A spin-6 Bose gas with collision energies 5, 8, 7, 0, 2, 6, 3: bounds for all particle numbers

N bosons of spin f = 6 share one spatial mode, so each has 13 states. With n_F the number of pairs of total spin F = 0, 2, 4, 6, 8, 10, 12,
H = 5 n₀ + 8 n₂ + 7 n₄ + 2 n₈ + 6 n₁₀ + 3 n₁₂.
Bound the ground-state energy E_N for every N, and the energy per pair e = lim 2E_N/N².

Bounds are rounded outwards (lower ones down, upper ones up), and the certificate's constant and x_F terms down. Gaps and percentages come from the printed numbers.

The energy per pair is linear in the fractions x_F of pairs with each F, and any condensate bounds it from above. In one Zeeman state the x_F are squared Clebsch–Gordan coefficients, and the energies are about 3 for |6⟩, 4.435 for |5⟩, 3.417 for |4⟩, 2.639 for |3⟩, 3.768 for |2⟩, 4.210 for |1⟩ and 4.085 for |0⟩. The lowest has x = (0, 0, 0, 84/323, 24/133, 1485/7429, 1100/3059). Among all superpositions of two Zeeman states, the following have the two lowest interior minima. The state √p |6⟩ + √(1 − p) |−3⟩ has at most 3 p² + 2.6391 (1 − p)² + 3.9854 p(1 − p), which is at most 2.387 at p = 0.391. The state √p |6⟩ + √(1 − p) |−2⟩ has at most 3 p² + 3.7680 (1 − p)² + 3.3094 p(1 − p), which is at most 2.477 at p = 0.611. Varying all 13 amplitudes gives e ≤ 2.379, with x ≈ (0, <10⁻⁵, 0.09681, 0.34274, 0.19584, 0.07193, 0.29268).

For k = 1, …, 12, the rank-k multipole's square, N + 2 Σ R_k(F) n_F with the 6j symbol R_k(F) = 13{6 6 F; 6 6 k}, isn't negative. So G_k = Σ R_k(F) x_F ≥ −1/(N − 1), which tends to 0. Minimizing over the x_F under such conditions bounds e from below. Start from e ≥ 0 at x₆ = 1, and each time impose the violated one that gains most. Only the closest runners-up are named, and bounds come from the unrounded minima.
1. G₅ = (−5236 x₀ − 578 x₂ + 2320 x₄ − 903 x₆ − 930 x₈ + 1749 x₁₀ + 484 x₁₂)/5236 is −0.172 there. Imposing G₅ ≥ 0 gives e ≥ 1.953, at x₆ ≈ 0.349 and x₁₂ ≈ 0.651. In its place, G₁ (which was −0.50) would give 1.105, G₇ (which was −0.076) would give 1.000 and G₈ (which was −0.33) would give 0.938.
2. G₈ = (49742 x₀ − 23902 x₂ + 17461 x₄ − 16485 x₆ + 18657 x₈ + 6193 x₁₀ + 121 x₁₂)/49742 is −0.114 there. Imposing G₈ ≥ 0 gives e ≥ 2.282, at x₆ ≈ 0.186, x₈ ≈ 0.160 and x₁₂ ≈ 0.654. In its place, G₇ (which was −0.020) would give 1.981.
All 12 now hold. As Σ x_F = 1,
5 x₀ + 8 x₂ + 7 x₄ + 2 x₈ + 6 x₁₀ + 3 x₁₂ ≥ 2.2819 + 7.69 G₅ + 2.89 G₈ + 7.5181 x₀ + 7.9556 x₂ + 0.2962 x₄ + 0.7895 x₁₀,
so for every N, 2.2819 N(N − 1) − 10.58 N ≤ 2E_N ≤ 2.379 N(N − 1). This certificate is rounded. The unrounded one, which isn't printed, proves the stronger 2.282.

Unrounded, the best condensate has, for k ≤ 8, G₁ ≈ 2.7×10⁻⁵, G₂ ≈ 0.053, G₃ ≈ 0.28, G₄ ≈ 2.9×10⁻⁵, G₅ ≈ 8.1×10⁻⁵, G₆ ≈ 0.075, G₇ ≈ 0.0053, G₈ ≈ 0.0035. With its energy rounded up to 2.379, the excess of 0.0971 over 2.2819 comes from the certificate's terms (multiplier times value in the unrounded state), led by 0.7895·0.0719 for x₁₀ (58%), 0.2962·0.0968 for x₄ (30%) and 2.89·0.00352 for G₈ (10%). The other 2% is rounding and smaller terms.

Any q of the bosons have at least the q-particle ground energy, so that energy per pair also bounds e. It can be taken for the plain H, or after subtracting the best multiples of the G_k.
q | levels | e ≥, plain | e ≥, with G_k | gap | time
2 | 7 | 0.000 | 2.282 | 7.0% | 1 ms
3 | 25 | 0.000 | 2.282 | 7.0% | 0.1 s
4 | 86 | 1.215 | 2.290 | 6.4% | 0.4 s
6 | 676 | 1.475 | 2.302 | 5.5% | 2 s
Gaps are shares of 49/13 − 2.379, the gain over the mean pair energy. So 2.302 ≤ e ≤ 2.379, with the lower bound from the row q = 6, whose own certificate isn't printed. With the energy capped at that upper bound, the linear program proves that the optimal condensate has x₀ ≤ 0.010 and a spin per boson, √(42 G₁), of at most 4.59.

At finite N, the bounds on E_N are:
N | ≥ (same certificate) | ≥ (linear program at this N) | ≤ (diagonalization) | ≤ (condensate)
4 | −7.5 | 2.2 | 7.3 | 14.3
5 | −3.7 | 5.9 | 14.7 | 23.8
6 | 2.4 | 11.6 | 22.2 | 35.7
8 | 21.5 | 27.6 | 51.2 | 66.7
9 | 34.5 | 37.8 | 66.0 | 85.7